What an optimal T2′ certificate looks like

Example 1: the molecule C₂BeN₂ (SMILES N#[C][Be][C]#N), in cc-pVDZ

The molecule C₂BeN₂ (SMILES N#[C][Be][C]#N, with its heavy atoms numbered from the left). Its nuclei are fixed at these points, in Å:
N1 0 0 2.828
C2 0 0 1.678
Be 0 0 0
C4 0 0 −1.678
N5 0 0 −2.828
We keep 20 electrons in 65 localized RHF/cc-pVDZ orbitals, and freeze 10 core electrons. Filled in Hartree–Fock: 1 = sp(N1), 2 = σ(N1–C2), 3 = πx(N1–C2), 4 = πy(N1–C2), 5 = σ(C2–Be), 6 = σ(Be–C4), 7 = σ(C4–N5), 8 = πx(C4–N5), 9 = πy(C4–N5), 10 = sp(N5). Empty: 11 = σ*(N1–C2), 12 = πx*(N1–C2), 13 = πy*(N1–C2), 14 = σ*(C2–Be), 15 = px(Be), 16 = py(Be), 17 = σ*(Be–C4), 18 = σ*(C4–N5), 19 = πx*(C4–N5), 20 = πy*(C4–N5). Outer (empty, and beyond the valence shells): 21–29 = s, px, py, pz, dxy, dyz, dz², dxz, dx²−y² on N1; 30–38 = s, px, py, pz, dxy, dyz, dz², dxz, dx²−y² on C2; 39–47 = s, px, py, pz, dxy, dyz, dz², dxz, dx²−y² on Be; 48–56 = s, px, py, pz, dxy, dyz, dz², dxz, dx²−y² on C4; 57–65 = s, px, py, pz, dxy, dyz, dz², dxz, dx²−y² on N5.

H is the Hamiltonian in these orbitals, defined by its integrals rounded to doubles, and E₀ is its lowest singlet energy, in this finite basis and not the continuum. Energies are in millihartree, measured from the Hartree–Fock energy, rounded to −199.31492 hartree. Hartree–Fock means the solution that our iterations reach, which need not be the lowest. Bounds are proved, rounding errors included, and other numbers are only computed. The bounds are rounded outwards, and the windows between them come from the printed numbers. A solve can stop short of its optimum, usually by under 0.1 millihartree, so two solves of the same program can differ slightly.

A lower bound L comes from a semidefinite program that writes H − L as a sum of squares, plus terms that vanish at this electron number and spin. The P, Q and G conditions supply the squares O†O in which O is a sum of terms a_p a_q (P), of terms a†_p a†_q (Q), or of terms a†_p a_q and a constant (G). The T2′ condition supplies (C + u)†(C + u) + (C + v)(C + v)†, whose three-body parts cancel. Here C is a sum of cubic terms a†_p a_q a_r, and u and v are sums of single annihilators. We use the doublet part of T2′, in which C has spin ½ and is a sum of terms E_pq a_r, where E_pq = a†_p↑ a_q↑ + a†_p↓ a_q↓. The dual program minimizes the energy over one- and two-electron density matrices that give the vanishing terms a zero mean and no allowed square a negative one. No real state need have these relaxed density matrices. A square's mean is a quadratic form in its coefficients, so each condition says that this form's matrix has no negative eigenvalue. To write it, we normal-order the terms with respect to Hartree–Fock, and count distinct products of spin-orbital operators as orthonormal.

An upper bound comes from a trial state, for which we try two or more choices of orbitals and starting point, suggested by a rough solve with T2′, and keep the most promising. Apart from the bound, we compute the state's second-order perturbation correction, from a random sample of its terms if there are too many to sum. After the rough solve, each solve starts near the trial state's density matrices or from an earlier solution, so a relaxed value that hardly affects the lower bound can stay too close to the trial state's.

A selected-CI trial state of about 1 million determinants in localized orbitals gives E₀ ≤ −584.0, and second-order perturbation theory would lower its energy by 26.2. P, Q and G give E₀ ≥ −766.4, so the window between the bounds is 182.4 wide. Adding T2′ gives E₀ ≥ −621.5, a window of 37.5.

Where the energy is. The pair energy of two occupied orbitals is the mean of the terms of H that move an electron from each into the empty orbitals.
pair (a selection) | in the trial state | relaxed, with P, Q and G | relaxed, with T2′ too
3,4: πx(N1–C2), πy(N1–C2) | −41.2 | −49.3 | −44.5
5,5: σ(C2–Be), σ(C2–Be) | −21.3 | −31.7 | −23.5
7,7: σ(C4–N5), σ(C4–N5) | −12.1 | −22.4 | −13.2
7,8: σ(C4–N5), πx(C4–N5) | −21.5 | −30.1 | −23.7
8,10: πx(C4–N5), sp(N5) | −18.2 | −22.7 | −20.7
9,9: πy(C4–N5), πy(C4–N5) | −25.2 | −32.1 | −26.7
10,10: sp(N5), sp(N5) | −22.8 | −33.2 | −24.6

Where the slack is. The certificate isn't unique, since a conserved quantity such as N̂ times an annihilator can be moved between C and u and v. We move all of those out of C, which makes its coefficients traceless. A block's weight is the sum of its squared coefficients, its rank counts its orthogonal squares that weigh over 1 millihartree, and its slack is the mean of its squares in the trial state. The slacks add up to the window, apart from rounding. A spin multiplet of squares counts once in the rank, and in full in the weight. With T2′, the ranks can depend on how many squares our solver starts with, and need not be what the optimum requires. With P, Q and G alone:
block | rank | weight | slack
singlet P | 1393 | 93000 | 31.06
triplet P | 1262 | 210000 | 24.92
singlet Q | 22 | 1700 | 7.71
triplet Q | 1 | 4.6 | 0.00
singlet G | 449 | 100000 | 88.11
triplet G | 289 | 50000 | 30.48
With T2′:
block | rank | weight | slack
singlet P | 474 | 27000 | 0.68
triplet P | 379 | 33000 | 0.09
singlet Q | 2 | 71 | 0.05
triplet Q | 0 | under 1 | 0.00
singlet G | 34 | 9000 | 4.26
triplet G | 21 | 370 | 0.00
T2′ | 79 | 150000 | 32.32

Dressed annihilators. The Hartree–Fock state is annihilated by a_s if s is empty and by a†_s if s is filled. So call a_s the leading term of s, in u if s is empty and in v if it is filled. Let Z be the Gram matrix of the T2′ squares' coefficients, shared equally between the two spins, and let W be its block on the leading terms. Column s of Z W⁻¹ defines a square τ_s with the coefficient 1 on the leading term of s and 0 on the other leading terms. Here W is nearly singular, so in forming the τ_s we don't count the leading terms of 15 and 16. With no repulsion, W could be f − μ on the empty orbitals and μ − f on the filled ones, for the Fock matrix f and a Fermi level μ. The table compares them, for the valence orbitals and one outer orbital of each type. It then gives, in thousandths, the trial state's mean of the leading term's square alone (n_s or 1 − n_s, for one spin), its mean of τ_s, and the mean of τ_s at the relaxed density matrices of P, Q and G, where a negative value is a violation. We start the solver with each W_ss near |f_ss − μ|. We stop it once the bound has settled, so a W_ss that hardly affects the bound can still be well off its optimal value.
orbital (a selection) | f_ss | W_ss | leading term alone | τ_s | τ_s, relaxed
1 sp(N1) | −640 | 238 | 16.3 | 1.71 | −0.8
2 σ(N1–C2) | −1187 | 741 | 10.5 | 0.95 | −8.9
3 πx(N1–C2) | −496 | 188 | 38.4 | 2.34 | −8.7
4 πy(N1–C2) | −496 | 188 | 38.4 | 2.33 | −8.7
5 σ(C2–Be) | −689 | 321 | 17.5 | 1.98 | −15.6
6 σ(Be–C4) | −689 | 321 | 17.5 | 1.98 | −15.7
7 σ(C4–N5) | −1187 | 741 | 10.5 | 0.95 | −8.9
8 πx(C4–N5) | −496 | 188 | 38.4 | 2.33 | −8.7
9 πy(C4–N5) | −496 | 188 | 38.4 | 2.33 | −8.7
10 sp(N5) | −640 | 238 | 16.3 | 1.72 | −0.8
11 σ*(N1–C2) | 1111 | 930 | 9.3 | 0.68 | −4.1
12 πx*(N1–C2) | 304 | 202 | 33.6 | 1.49 | −9.3
13 πy*(N1–C2) | 304 | 202 | 33.6 | 1.49 | −9.3
14 σ*(C2–Be) | 502 | 400 | 7.1 | 1.01 | −2.6
15 px(Be) | 108 | 84 | 4.2 | – | –
16 py(Be) | 108 | 84 | 4.2 | – | –
17 σ*(Be–C4) | 502 | 400 | 7.1 | 1.01 | −2.6
18 σ*(C4–N5) | 1111 | 930 | 9.3 | 0.68 | −4.1
19 πx*(C4–N5) | 304 | 202 | 33.6 | 1.49 | −9.3
20 πy*(C4–N5) | 304 | 202 | 33.6 | 1.49 | −9.3
21 outer s(N1) | 2019 | 1774 | 2.6 | 0.21 | −0.2
22 outer px(N1) | 1067 | 892 | 2.0 | 0.25 | −0.5
25 outer dxy(N1) | 2104 | 1914 | 1.7 | 0.14 | −0.9
30 outer s(C2) | 1127 | 992 | 0.7 | 0.20 | −0.3
31 outer px(C2) | 761 | 646 | 1.6 | 0.28 | −0.3
34 outer dxy(C2) | 1424 | 1291 | 1.8 | 0.19 | −0.9
39 outer s(Be) | 507 | 425 | 0.5 | 0.29 | 0.0
40 outer px(Be) | 268 | 212 | 0.2 | 0.25 | −0.1
43 outer dxy(Be) | 596 | 552 | 0.2 | 0.10 | −0.1

Off the diagonal:
orbitals (a selection) | f_st | W_st
1,2 (occupied) | −164 | 142
6,7 (occupied) | −78 | 64
1,5 (occupied) | 32 | −31
5,6 (occupied) | −10 | 11
26,35 (empty) | 489 | 457
57,63 (empty) | 486 | 454
18,54 (empty) | 414 | 365
30,36 (empty) | 390 | 368

Double excitations. If the state has the amplitude t on the excitation i↑ j↓ → a↑ b↓, then to first order τ_a needs the term −t E_bj a_i and τ_i the term t E_jb a_a, in order to vanish on it. First-order perturbation theory with the diagonal of f gives t = −(ai|bj)/Δ, where Δ = f_aa + f_bb − f_ii − f_jj. The trial state's counterpart is ⟨a†_a↑ a†_b↓ a_j↓ a_i↑⟩.
i,j → a,b (a selection) | (ai|bj) | Δ | first-order t | trial state | coefficient in τ_a | in τ_i
1,1 → 21,21: sp(N1), sp(N1) → outer s(N1), outer s(N1) | 82 | 5318 | −0.015 | −0.020 | 0.022 | −0.014
2,2 → 11,11: σ(N1–C2), σ(N1–C2) → σ*(N1–C2), σ*(N1–C2) | 150 | 4596 | −0.033 | −0.036 | 0.036 | −0.031
3,4 → 12,13: πx(N1–C2), πy(N1–C2) → πx*(N1–C2), πy*(N1–C2) | 121 | 1600 | −0.076 | −0.073 | 0.082 | −0.076
4,1 → 13,21: πy(N1–C2), sp(N1) → πy*(N1–C2), outer s(N1) | −53 | 3459 | 0.015 | 0.014 | −0.017 | 0.014
4,2 → 11,13: πy(N1–C2), σ(N1–C2) → σ*(N1–C2), πy*(N1–C2) | 31 | 3098 | −0.010 | −0.017 | 0.016 | −0.016
4,3 → 12,13: πy(N1–C2), πx(N1–C2) → πx*(N1–C2), πy*(N1–C2) | 15 | 1600 | −0.009 | −0.026 | 0.024 | −0.021
4,5 → 13,14: πy(N1–C2), σ(C2–Be) → πy*(N1–C2), σ*(C2–Be) | −44 | 1991 | 0.022 | 0.019 | −0.028 | 0.017
5,5 → 12,37: σ(C2–Be), σ(C2–Be) → πx*(N1–C2), outer dxz(C2) | 43 | 3581 | −0.012 | −0.016 | 0.018 | −0.018
5,5 → 36,36: σ(C2–Be), σ(C2–Be) → outer dz²(C2), outer dz²(C2) | 70 | 6286 | −0.011 | −0.015 | 0.016 | −0.015
5,5 → 37,37: σ(C2–Be), σ(C2–Be) → outer dxz(C2), outer dxz(C2) | 64 | 5176 | −0.012 | −0.015 | 0.015 | −0.015
6,6 → 17,17: σ(Be–C4), σ(Be–C4) → σ*(Be–C4), σ*(Be–C4) | 109 | 2382 | −0.046 | −0.055 | 0.064 | −0.045
6,6 → 19,19: σ(Be–C4), σ(Be–C4) → πx*(C4–N5), πx*(C4–N5) | 42 | 1986 | −0.021 | −0.026 | 0.029 | −0.038
6,9 → 17,50: σ(Be–C4), πy(C4–N5) → σ*(Be–C4), outer py(C4) | 37 | 2448 | −0.015 | −0.014 | 0.020 | −0.013
7,8 → 18,19: σ(C4–N5), πx(C4–N5) → σ*(C4–N5), πx*(C4–N5) | 115 | 3098 | −0.037 | −0.036 | 0.038 | −0.031
8,8 → 19,19: πx(C4–N5), πx(C4–N5) → πx*(C4–N5), πx*(C4–N5) | 151 | 1600 | −0.094 | −0.116 | 0.120 | −0.108
10,10 → 20,20: sp(N5), sp(N5) → πy*(C4–N5), πy*(C4–N5) | 58 | 1888 | −0.031 | −0.038 | 0.042 | −0.060
10,10 → 20,62: sp(N5), sp(N5) → πy*(C4–N5), outer dyz(N5) | 58 | 4050 | −0.014 | −0.018 | 0.019 | −0.016
10,10 → 60,60: sp(N5), sp(N5) → outer pz(N5), outer pz(N5) | 69 | 3416 | −0.020 | −0.027 | 0.029 | −0.016
10,10 → 63,63: sp(N5), sp(N5) → outer dz²(N5), outer dz²(N5) | 99 | 6812 | −0.015 | −0.017 | 0.018 | −0.015

Other terms. These are the largest coefficients of E_pq a_r in some of the τ_s. Before each we give the integral (sr|pq), to which its product with a†_s contributes.

τ_1, led by sp(N1):
p,q,r | (sr|pq) | coefficient
1,1,1: sp(N1), sp(N1), sp(N1) | 770 | −0.26
24,24,1: outer pz(N1), outer pz(N1), sp(N1) | 515 | −0.24
27,27,1: outer dz²(N1), outer dz²(N1), sp(N1) | 700 | −0.21
21,21,1: outer s(N1), outer s(N1), sp(N1) | 573 | −0.18
28,28,1: outer dxz(N1), outer dxz(N1), sp(N1) | 669 | −0.16
26,26,1: outer dyz(N1), outer dyz(N1), sp(N1) | 669 | −0.16
22,22,1: outer px(N1), outer px(N1), sp(N1) | 523 | −0.16
23,23,1: outer py(N1), outer py(N1), sp(N1) | 523 | −0.16

τ_13, led by πy*(N1–C2):
p,q,r | (sr|pq) | coefficient
1,1,4: sp(N1), sp(N1), πy(N1–C2) | 168 | 0.14
13,4,4: πy*(N1–C2), πy(N1–C2), πy(N1–C2) | 151 | 0.12
13,13,13: πy*(N1–C2), πy*(N1–C2), πy*(N1–C2) | 570 | 0.11
23,23,4: outer py(N1), outer py(N1), πy(N1–C2) | 119 | 0.09
1,1,13: sp(N1), sp(N1), πy*(N1–C2) | 508 | 0.09
4,4,13: πy(N1–C2), πy(N1–C2), πy*(N1–C2) | 527 | 0.09
35,35,13: outer dyz(C2), outer dyz(C2), πy*(N1–C2) | 486 | 0.09
21,21,4: outer s(N1), outer s(N1), πy(N1–C2) | 106 | 0.08

τ_18, led by σ*(C4–N5):
p,q,r | (sr|pq) | coefficient
10,10,10: sp(N5), sp(N5), sp(N5) | 55 | 0.06
6,6,6: σ(Be–C4), σ(Be–C4), σ(Be–C4) | −58 | −0.04
20,9,7: πy*(C4–N5), πy(C4–N5), σ(C4–N5) | 115 | 0.04
19,8,7: πx*(C4–N5), πx(C4–N5), σ(C4–N5) | 115 | 0.04
60,60,10: outer pz(N5), outer pz(N5), sp(N5) | 37 | 0.04
18,7,7: σ*(C4–N5), σ(C4–N5), σ(C4–N5) | 150 | 0.04
10,10,7: sp(N5), sp(N5), σ(C4–N5) | −113 | −0.03
10,10,57: sp(N5), sp(N5), outer s(N5) | 23 | −0.03

τ_60, led by outer pz(N5):
p,q,r | (sr|pq) | coefficient
60,10,60: outer pz(N5), sp(N5), outer pz(N5) | 28 | −0.05
60,10,10: outer pz(N5), sp(N5), sp(N5) | 69 | 0.03
7,7,10: σ(C4–N5), σ(C4–N5), sp(N5) | 93 | 0.03
57,10,60: outer s(N5), sp(N5), outer pz(N5) | −48 | 0.02
57,10,10: outer s(N5), sp(N5), sp(N5) | −64 | −0.02
18,18,10: σ*(C4–N5), σ*(C4–N5), sp(N5) | 95 | 0.02
18,10,60: σ*(C4–N5), sp(N5), outer pz(N5) | 37 | 0.02
60,60,10: outer pz(N5), outer pz(N5), sp(N5) | 28 | −0.02

How the squares rebuild H. The term a†_s↑ a†_p↓ a_q↓ a_r↑ has the coefficient (sr|pq) in H. The T2′ squares supply it through products of a cubic term with a single operator from u or v, which can carry any of the four indices, and through products of two cubic terms. Up to rounding, the parts in each row add up to the integral.
integral (a selection) | value | single s | single r | single p | single q | two cubic terms | P | Q and G
(1,3|1,3) | 37 | 15 | 0 | 15 | 0 | 1 | 1 | 5
(1,3|1,28) | 44 | 2 | 1 | 2 | 35 | 1 | 0 | 2
(1,3|21,22) | 43 | 20 | 10 | 1 | 3 | 7 | 0 | 3
(2,3|2,3) | 83 | 28 | 6 | 28 | 6 | 4 | 1 | 10
(2,3|2,28) | −55 | −10 | −1 | −11 | −27 | −2 | 0 | −4
(2,11|13,23) | −68 | −16 | −21 | 1 | −15 | −6 | 0 | −11
(4,13|4,13) | 151 | 22 | 25 | 22 | 25 | 32 | 2 | 24
(7,8|57,58) | 46 | 20 | 8 | 3 | 1 | 8 | 0 | 5
(7,18|7,18) | 150 | 23 | 38 | 23 | 38 | 6 | 2 | 21
(9,20|59,20) | −73 | −11 | −1 | −19 | 8 | −29 | 1 | −22
(20,59|20,59) | 72 | −1 | 26 | −1 | 26 | 6 | 9 | 7
(57,59|57,59) | 67 | 2 | 5 | 2 | 5 | 16 | 32 | 6

Example 2: aminocarbene, in cc-pVDZ

The definitions and methods carry over from above, with every symbol now referring to this example.

Aminocarbene (CH₃N, SMILES [CH]N). Its nuclei are fixed at these points, in Å:
C 0.189 −0.753 0
N −0.027 0.523 0
H3 −0.777 −1.298 0
H4 −0.934 1.004 0
H5 0.769 1.15 0
We keep 12 electrons in 41 localized RHF/cc-pVDZ orbitals, and freeze 4 core electrons. Filled in Hartree–Fock: 1 = sp(C), 2 = σ(C–N), 3 = πz(C–N), 4 = σ(C–H3), 5 = σ(N–H4), 6 = σ(N–H5). Empty: 7 = σ*(C–N), 8 = πz*(C–N), 9 = σ*(C–H3), 10 = σ*(N–H4), 11 = σ*(N–H5). Outer (empty, and beyond the valence shells): 12–20 = s, px, py, pz, dxy, dyz, dz², dxz, dx²−y² on C; 21–29 = s, px, py, pz, dxy, dyz, dz², dxz, dx²−y² on N; 30–33 = s, px, py, pz on H3; 34–37 = s, px, py, pz on H4; 38–41 = s, px, py, pz on H5.

Energies are in millihartree, measured from the Hartree–Fock energy, rounded to −93.98894 hartree.

A selected-CI trial state of about 1 million determinants in localized orbitals gives E₀ ≤ −320.9, and second-order perturbation theory would lower its energy by 5.6. P, Q and G give E₀ ≥ −415.7, so the window between the bounds is 94.8 wide. Adding T2′ gives E₀ ≥ −330.0, a window of 9.1.

Where the energy is.
pair (a selection) | in the trial state | relaxed, with P, Q and G | relaxed, with T2′ too
2,2: σ(C–N), σ(C–N) | −17.6 | −28.1 | −18.2
2,3: σ(C–N), πz(C–N) | −27.4 | −34.6 | −28.3
3,3: πz(C–N), πz(C–N) | −23.0 | −28.9 | −23.6
3,5: πz(C–N), σ(N–H4) | −20.3 | −25.4 | −21.2
3,6: πz(C–N), σ(N–H5) | −20.5 | −25.9 | −21.5
4,4: σ(C–H3), σ(C–H3) | −28.0 | −35.6 | −28.8
5,5: σ(N–H4), σ(N–H4) | −26.5 | −35.8 | −27.2
6,6: σ(N–H5), σ(N–H5) | −26.2 | −35.3 | −26.9

Where the slack is. With P, Q and G alone:
block | rank | weight | slack
singlet P | 634 | 76000 | 15.63
triplet P | 537 | 150000 | 13.18
singlet Q | 11 | 1200 | 3.99
triplet Q | 1 | 27 | 0.21
singlet G | 212 | 70000 | 44.77
triplet G | 126 | 37000 | 16.90
With T2′:
block | rank | weight | slack
singlet P | 260 | 23000 | 0.16
triplet P | 223 | 27000 | 0.03
singlet Q | 1 | 3.5 | 0.00
triplet Q | 0 | under 1 | 0.00
singlet G | 23 | 4200 | 0.93
triplet G | 8 | 77 | 0.00
T2′ | 49 | 100000 | 7.90

Dressed annihilators.
orbital (a selection) | f_ss | W_ss | leading term alone | τ_s | τ_s, relaxed
1 sp(C) | −397 | 147 | 28.9 | 1.29 | 19.5
2 σ(C–N) | −999 | 667 | 15.4 | 0.54 | −11.1
3 πz(C–N) | −488 | 243 | 32.8 | 1.01 | −17.8
4 σ(C–H3) | −658 | 397 | 18.7 | 0.55 | −4.6
5 σ(N–H4) | −844 | 568 | 17.1 | 0.49 | −8.4
6 σ(N–H5) | −843 | 567 | 16.8 | 0.48 | −9.0
7 σ*(C–N) | 838 | 570 | 12.6 | 0.31 | −5.7
8 πz*(C–N) | 245 | 43 | 33.3 | 1.61 | −5.7
9 σ*(C–H3) | 633 | 423 | 12.0 | 0.29 | −2.9
10 σ*(N–H4) | 559 | 337 | 13.1 | 0.48 | −1.6
11 σ*(N–H5) | 570 | 342 | 11.4 | 0.38 | −0.5
12 outer s(C) | 1057 | 859 | 2.8 | 0.09 | −0.3
13 outer px(C) | 830 | 671 | 4.2 | 0.12 | −0.3
16 outer dxy(C) | 2086 | 1803 | 2.0 | 0.09 | −1.0
21 outer s(N) | 1686 | 1440 | 1.1 | 0.07 | −0.3
22 outer px(N) | 1380 | 1175 | 1.3 | 0.08 | −0.3
25 outer dxy(N) | 2894 | 2543 | 1.9 | 0.08 | −0.9
30 outer s(H3) | 578 | 422 | 1.2 | 0.11 | 0.3
31 outer px(H3) | 2324 | 1988 | 0.7 | 0.03 | −0.1

Off the diagonal:
orbitals (a selection) | f_st | W_st
2,6 (occupied) | −163 | 141
2,5 (occupied) | −153 | 131
5,6 (occupied) | −151 | 130
2,4 (occupied) | −131 | 113
21,27 (empty) | −427 | −405
17,26 (empty) | 418 | 392
28,37 (empty) | 366 | 346
16,31 (empty) | −357 | −341

Double excitations.
i,j → a,b (a selection) | (ai|bj) | Δ | first-order t | trial state | coefficient in τ_a | in τ_i
1,1 → 8,8: sp(C), sp(C) → πz*(C–N), πz*(C–N) | 62 | 1284 | −0.048 | −0.089 | 0.064 | −0.124
1,1 → 8,19: sp(C), sp(C) → πz*(C–N), outer dxz(C) | 51 | 2613 | −0.020 | −0.026 | 0.007 | −0.020
1,1 → 12,13: sp(C), sp(C) → outer s(C), outer px(C) | 52 | 2681 | −0.019 | −0.025 | 0.026 | −0.012
1,1 → 13,13: sp(C), sp(C) → outer px(C), outer px(C) | 61 | 2454 | −0.025 | −0.032 | 0.034 | −0.015
2,2 → 7,7: σ(C–N), σ(C–N) → σ*(C–N), σ*(C–N) | 156 | 3674 | −0.042 | −0.048 | 0.050 | −0.046
2,3 → 7,8: σ(C–N), πz(C–N) → σ*(C–N), πz*(C–N) | 97 | 2570 | −0.038 | −0.041 | 0.043 | −0.039
3,3 → 8,8: πz(C–N), πz(C–N) → πz*(C–N), πz*(C–N) | 102 | 1466 | −0.070 | −0.093 | 0.099 | −0.102
3,3 → 24,24: πz(C–N), πz(C–N) → outer pz(N), outer pz(N) | 89 | 3008 | −0.030 | −0.028 | 0.034 | −0.020
3,6 → 8,11: πz(C–N), σ(N–H5) → πz*(C–N), σ*(N–H5) | −46 | 2146 | 0.021 | 0.021 | −0.024 | 0.023
4,4 → 9,9: σ(C–H3), σ(C–H3) → σ*(C–H3), σ*(C–H3) | 153 | 2582 | −0.059 | −0.079 | 0.075 | −0.070
4,4 → 30,30: σ(C–H3), σ(C–H3) → outer s(H3), outer s(H3) | 47 | 2472 | −0.019 | −0.021 | 0.024 | −0.017
4,4 → 33,33: σ(C–H3), σ(C–H3) → outer pz(H3), outer pz(H3) | 89 | 4856 | −0.018 | −0.022 | 0.024 | −0.014
5,3 → 10,24: σ(N–H4), πz(C–N) → σ*(N–H4), outer pz(N) | −66 | 2907 | 0.023 | 0.021 | −0.024 | 0.020
5,5 → 10,10: σ(N–H4), σ(N–H4) → σ*(N–H4), σ*(N–H4) | 167 | 2806 | −0.060 | −0.075 | 0.068 | −0.068
6,3 → 11,24: σ(N–H5), πz(C–N) → σ*(N–H5), outer pz(N) | −66 | 2917 | 0.023 | 0.021 | −0.024 | 0.019
6,6 → 11,11: σ(N–H5), σ(N–H5) → σ*(N–H5), σ*(N–H5) | 166 | 2826 | −0.059 | −0.074 | 0.070 | −0.064

Other terms.

τ_3, led by πz(C–N):
p,q,r | (sr|pq) | coefficient
1,1,8: sp(C), sp(C), πz*(C–N) | 85 | −0.16
28,28,8: outer dxz(N), outer dxz(N), πz*(C–N) | −128 | 0.15
27,27,8: outer dz²(N), outer dz²(N), πz*(C–N) | −134 | 0.14
18,18,8: outer dz²(C), outer dz²(C), πz*(C–N) | 87 | −0.14
19,19,8: outer dxz(C), outer dxz(C), πz*(C–N) | 84 | −0.14
9,9,8: σ*(C–H3), σ*(C–H3), πz*(C–N) | 75 | −0.14
24,24,8: outer pz(N), outer pz(N), πz*(C–N) | −103 | 0.14
26,26,8: outer dyz(N), outer dyz(N), πz*(C–N) | −121 | 0.13

τ_8, led by πz*(C–N):
p,q,r | (sr|pq) | coefficient
30,4,33: outer s(H3), σ(C–H3), outer pz(H3) | −10 | −0.27
1,1,8: sp(C), sp(C), πz*(C–N) | 504 | 0.18
9,4,33: σ*(C–H3), σ(C–H3), outer pz(H3) | −24 | −0.17
33,30,30: outer pz(H3), outer s(H3), outer s(H3) | 1 | −0.17
1,1,3: sp(C), sp(C), πz(C–N) | 85 | 0.16
18,18,8: outer dz²(C), outer dz²(C), πz*(C–N) | 534 | 0.15
30,33,4: outer s(H3), outer pz(H3), σ(C–H3) | −7 | −0.15
28,28,3: outer dxz(N), outer dxz(N), πz(C–N) | −128 | −0.15

How the squares rebuild H.
integral (a selection) | value | single s | single r | single p | single q | two cubic terms | P | Q and G
(2,3|2,3) | 70 | 23 | 7 | 23 | 7 | 6 | 1 | 3
(2,3|2,26) | −59 | −10 | −1 | −12 | −29 | −3 | 0 | −4
(4,9|31,9) | −72 | 6 | −4 | −6 | −11 | −25 | −14 | −17
(5,10|5,10) | 167 | 38 | 28 | 38 | 28 | 10 | 12 | 13
(5,10|35,10) | −79 | 8 | −3 | −9 | −9 | −28 | −18 | −20
(6,11|6,11) | 166 | 36 | 30 | 36 | 30 | 10 | 12 | 13
(10,35|10,35) | 101 | −1 | 29 | −1 | 29 | −3 | 46 | 1
(11,39|11,39) | 98 | −1 | 31 | −1 | 31 | −3 | 41 | 0

Example 3: malononitrile, in 3-21G

The definitions and methods carry over from above, with every symbol now referring to this example.

Malononitrile (C₃H₂N₂, SMILES N#CCC#N, with its heavy atoms numbered from the left). Its nuclei are fixed at these points, in Å:
N1 2.121 0 −0.616
C2 1.186 0 0.036
C3 0 0 0.866
C4 −1.186 0 0.036
N5 −2.121 0 −0.616
H6 0 −0.894 1.499
H7 0 0.894 1.499
We keep 24 electrons in 44 localized RHF/3-21G orbitals, and freeze 10 core electrons. Filled in Hartree–Fock: 1 = sp(N1), 2 = σ(N1–C2), 3 = π(N1–C2), 4 = πy(N1–C2), 5 = σ(C2–C3), 6 = σ(C3–C4), 7 = σ(C3–H6), 8 = σ(C3–H7), 9 = σ(C4–N5), 10 = π(C4–N5), 11 = πy(C4–N5), 12 = sp(N5). Empty: 13 = σ*(N1–C2), 14 = π*(N1–C2), 15 = πy*(N1–C2), 16 = σ*(C2–C3), 17 = σ*(C3–C4), 18 = σ*(C3–H6), 19 = σ*(C3–H7), 20 = σ*(C4–N5), 21 = π*(C4–N5), 22 = πy*(C4–N5). Outer (empty, and beyond the valence shells): 23–26 = s, px, py, pz on N1; 27–30 = s, px, py, pz on C2; 31–34 = s, px, py, pz on C3; 35–38 = s, px, py, pz on C4; 39–42 = s, px, py, pz on N5; 43 = s on H6; 44 = s on H7.

Energies are in millihartree, measured from the Hartree–Fock energy, rounded to −222.39265 hartree.

A selected-CI trial state of about 500,000 determinants in localized orbitals gives E₀ ≤ −495.9, and second-order perturbation theory would lower its energy by 19.4. P, Q and G give E₀ ≥ −668.0, so the window between the bounds is 172.1 wide. Adding T2′ gives E₀ ≥ −523.0, a window of 27.1.

Where the energy is.
pair (a selection) | in the trial state | relaxed, with P, Q and G | relaxed, with T2′ too
1,1: sp(N1), sp(N1) | −12.6 | −19.6 | −13.7
1,4: sp(N1), πy(N1–C2) | −10.8 | −14.9 | −12.1
2,4: σ(N1–C2), πy(N1–C2) | −17.6 | −22.9 | −18.8
3,3: π(N1–C2), π(N1–C2) | −22.5 | −26.2 | −23.4
3,4: π(N1–C2), πy(N1–C2) | −34.7 | −42.0 | −36.7
6,6: σ(C3–C4), σ(C3–C4) | −13.6 | −21.8 | −14.4
8,8: σ(C3–H7), σ(C3–H7) | −17.9 | −24.7 | −18.8
11,11: πy(C4–N5), πy(C4–N5) | −22.5 | −26.0 | −23.3

Where the slack is. With P, Q and G alone:
block | rank | weight | slack
singlet P | 489 | 31000 | 16.87
triplet P | 365 | 63000 | 14.92
singlet Q | 43 | 3000 | 12.03
triplet Q | 3 | 250 | 0.88
singlet G | 369 | 63000 | 98.21
triplet G | 207 | 29000 | 29.08
With T2′:
block | rank | weight | slack
singlet P | 129 | 7700 | 0.26
triplet P | 97 | 5500 | 0.02
singlet Q | 3 | 320 | 0.14
triplet Q | 0 | under 1 | 0.00
singlet G | 24 | 4900 | 3.62
triplet G | 11 | 300 | 0.01
T2′ | 48 | 85000 | 23.00

Dressed annihilators.
orbital (a selection) | f_ss | W_ss | leading term alone | τ_s | τ_s, relaxed
1 sp(N1) | −626 | 235 | 9.9 | 1.15 | −2.4
2 σ(N1–C2) | −1224 | 808 | 8.5 | 0.54 | −5.6
3 π(N1–C2) | −514 | 219 | 33.0 | 1.32 | −6.8
4 πy(N1–C2) | −512 | 216 | 32.9 | 1.26 | −5.8
5 σ(C2–C3) | −891 | 529 | 12.7 | 1.27 | −16.2
6 σ(C3–C4) | −891 | 529 | 12.7 | 1.27 | −16.2
7 σ(C3–H6) | −752 | 432 | 12.8 | 1.13 | −11.0
8 σ(C3–H7) | −752 | 432 | 12.8 | 1.13 | −11.0
9 σ(C4–N5) | −1224 | 808 | 8.5 | 0.55 | −5.6
10 π(C4–N5) | −514 | 219 | 33.0 | 1.32 | −6.8
11 πy(C4–N5) | −512 | 216 | 32.9 | 1.26 | −5.8
12 sp(N5) | −626 | 235 | 9.9 | 1.15 | −2.4
13 σ*(N1–C2) | 1181 | 1023 | 8.4 | 0.50 | −4.2
14 π*(N1–C2) | 299 | 214 | 32.0 | 1.50 | −12.0
15 πy*(N1–C2) | 304 | 219 | 31.7 | 1.38 | −12.1
16 σ*(C2–C3) | 653 | 512 | 10.7 | 1.05 | −7.9
17 σ*(C3–C4) | 653 | 512 | 10.7 | 1.05 | −7.9
18 σ*(C3–H6) | 541 | 436 | 10.1 | 0.69 | −2.8
19 σ*(C3–H7) | 541 | 436 | 10.1 | 0.69 | −2.8
20 σ*(C4–N5) | 1181 | 1023 | 8.4 | 0.50 | −4.2
21 π*(C4–N5) | 299 | 214 | 32.0 | 1.50 | −12.0
22 πy*(C4–N5) | 304 | 219 | 31.7 | 1.37 | −12.1
23 outer s(N1) | 2875 | 2615 | 2.0 | 0.14 | −0.2
24 outer px(N1) | 1424 | 1249 | 2.4 | 0.22 | −0.6
27 outer s(C2) | 1375 | 1237 | 1.4 | 0.25 | −0.9
28 outer px(C2) | 1184 | 1073 | 1.3 | 0.23 | −0.8
43 outer s(H6) | 992 | 881 | 0.9 | 0.13 | 0.0

Off the diagonal:
orbitals (a selection) | f_st | W_st
9,12 (occupied) | −169 | 146
5,6 (occupied) | −114 | 99
5,8 (occupied) | −98 | 87
7,8 (occupied) | −84 | 77
36,39 (empty) | 514 | 495
18,43 (empty) | 401 | 338
38,39 (empty) | 367 | 351
20,35 (empty) | −357 | −319

Double excitations.
i,j → a,b (a selection) | (ai|bj) | Δ | first-order t | trial state | coefficient in τ_a | in τ_i
1,1 → 14,14: sp(N1), sp(N1) → π*(N1–C2), π*(N1–C2) | 59 | 1850 | −0.032 | −0.038 | 0.041 | −0.063
1,1 → 24,24: sp(N1), sp(N1) → outer px(N1), outer px(N1) | 67 | 4100 | −0.016 | −0.021 | 0.023 | −0.010
2,2 → 13,13: σ(N1–C2), σ(N1–C2) → σ*(N1–C2), σ*(N1–C2) | 158 | 4810 | −0.033 | −0.037 | 0.034 | −0.034
2,3 → 13,14: σ(N1–C2), π(N1–C2) → σ*(N1–C2), π*(N1–C2) | 121 | 3218 | −0.038 | −0.037 | 0.034 | −0.035
3,2 → 13,14: π(N1–C2), σ(N1–C2) → σ*(N1–C2), π*(N1–C2) | 31 | 3218 | −0.010 | −0.018 | 0.013 | −0.018
3,3 → 14,14: π(N1–C2), π(N1–C2) → π*(N1–C2), π*(N1–C2) | 160 | 1626 | −0.098 | −0.120 | 0.117 | −0.118
3,5 → 14,16: π(N1–C2), σ(C2–C3) → π*(N1–C2), σ*(C2–C3) | −38 | 2357 | 0.016 | 0.016 | −0.016 | 0.017
4,2 → 13,15: πy(N1–C2), σ(N1–C2) → σ*(N1–C2), πy*(N1–C2) | 31 | 3221 | −0.010 | −0.018 | 0.013 | −0.018
4,3 → 14,15: πy(N1–C2), π(N1–C2) → π*(N1–C2), πy*(N1–C2) | 16 | 1629 | −0.010 | −0.029 | 0.025 | −0.026
4,4 → 15,15: πy(N1–C2), πy(N1–C2) → πy*(N1–C2), πy*(N1–C2) | 158 | 1632 | −0.097 | −0.119 | 0.116 | −0.118
5,3 → 14,16: σ(C2–C3), π(N1–C2) → π*(N1–C2), σ*(C2–C3) | −19 | 2357 | 0.008 | 0.017 | −0.017 | 0.015
5,4 → 15,16: σ(C2–C3), πy(N1–C2) → πy*(N1–C2), σ*(C2–C3) | −19 | 2360 | 0.008 | 0.017 | −0.016 | 0.015
5,5 → 16,16: σ(C2–C3), σ(C2–C3) → σ*(C2–C3), σ*(C2–C3) | 154 | 3088 | −0.050 | −0.064 | 0.065 | −0.056
7,7 → 18,18: σ(C3–H6), σ(C3–H6) → σ*(C3–H6), σ*(C3–H6) | 156 | 2586 | −0.060 | −0.081 | 0.080 | −0.063
7,7 → 43,43: σ(C3–H6), σ(C3–H6) → outer s(H6), outer s(H6) | 76 | 3488 | −0.022 | −0.023 | 0.021 | −0.018
9,11 → 20,22: σ(C4–N5), πy(C4–N5) → σ*(C4–N5), πy*(C4–N5) | 120 | 3221 | −0.037 | −0.036 | 0.034 | −0.035
10,11 → 21,22: π(C4–N5), πy(C4–N5) → π*(C4–N5), πy*(C4–N5) | 127 | 1629 | −0.078 | −0.075 | 0.081 | −0.081
12,12 → 22,22: sp(N5), sp(N5) → πy*(C4–N5), πy*(C4–N5) | 58 | 1860 | −0.031 | −0.037 | 0.041 | −0.061
12,12 → 39,39: sp(N5), sp(N5) → outer s(N5), outer s(N5) | 96 | 7002 | −0.014 | −0.017 | 0.019 | −0.007

Other terms.

τ_7, led by σ(C3–H6):
p,q,r | (sr|pq) | coefficient
43,43,7: outer s(H6), outer s(H6), σ(C3–H6) | 517 | −0.22
18,18,7: σ*(C3–H6), σ*(C3–H6), σ(C3–H6) | 629 | −0.20
43,18,43: outer s(H6), σ*(C3–H6), outer s(H6) | −77 | 0.18
43,43,18: outer s(H6), outer s(H6), σ*(C3–H6) | −123 | 0.18
43,18,18: outer s(H6), σ*(C3–H6), σ*(C3–H6) | −35 | 0.15
7,7,7: σ(C3–H6), σ(C3–H6), σ(C3–H6) | 675 | −0.13
18,18,18: σ*(C3–H6), σ*(C3–H6), σ*(C3–H6) | −20 | 0.08
18,7,18: σ*(C3–H6), σ(C3–H6), σ*(C3–H6) | 156 | −0.08

τ_15, led by πy*(N1–C2):
p,q,r | (sr|pq) | coefficient
1,1,4: sp(N1), sp(N1), πy(N1–C2) | 174 | 0.19
4,4,15: πy(N1–C2), πy(N1–C2), πy*(N1–C2) | 531 | 0.14
1,4,1: sp(N1), πy(N1–C2), sp(N1) | 47 | 0.14
1,1,15: sp(N1), sp(N1), πy*(N1–C2) | 506 | 0.13
15,15,15: πy*(N1–C2), πy*(N1–C2), πy*(N1–C2) | 562 | 0.12
15,4,4: πy*(N1–C2), πy(N1–C2), πy(N1–C2) | 158 | 0.12
23,23,4: outer s(N1), outer s(N1), πy(N1–C2) | 141 | 0.11
23,23,15: outer s(N1), outer s(N1), πy*(N1–C2) | 512 | 0.11

τ_21, led by π*(C4–N5):
p,q,r | (sr|pq) | coefficient
12,12,10: sp(N5), sp(N5), π(C4–N5) | −174 | −0.20
10,10,21: π(C4–N5), π(C4–N5), π*(C4–N5) | 532 | 0.14
12,10,12: sp(N5), π(C4–N5), sp(N5) | −47 | −0.14
12,12,21: sp(N5), sp(N5), π*(C4–N5) | 510 | 0.13
21,21,21: π*(C4–N5), π*(C4–N5), π*(C4–N5) | 566 | 0.12
21,10,10: π*(C4–N5), π(C4–N5), π(C4–N5) | 160 | 0.12
39,39,21: outer s(N5), outer s(N5), π*(C4–N5) | 516 | 0.12
39,39,10: outer s(N5), outer s(N5), π(C4–N5) | −141 | −0.12

How the squares rebuild H.
integral (a selection) | value | single s | single r | single p | single q | two cubic terms | P | Q and G
(2,3|2,3) | 80 | 25 | 7 | 25 | 7 | 6 | 0 | 11
(2,4|2,4) | 80 | 25 | 7 | 25 | 7 | 6 | 0 | 11
(2,4|13,15) | 58 | 14 | 11 | 13 | 14 | 6 | 0 | 0
(2,4|23,25) | 52 | 25 | 9 | 3 | 5 | 11 | 0 | 0
(3,14|3,14) | 160 | 28 | 25 | 28 | 25 | 20 | 1 | 33
(4,15|4,15) | 158 | 27 | 25 | 27 | 25 | 19 | 1 | 33
(4,15|25,15) | −76 | −8 | 0 | −26 | 13 | −24 | 1 | −31
(8,44|19,44) | −77 | −14 | −23 | 1 | −26 | 2 | −15 | −1
(15,25|15,25) | 89 | −1 | 36 | −1 | 36 | 1 | 9 | 9
(19,44|19,44) | 91 | −2 | −12 | −2 | −12 | −3 | 122 | 0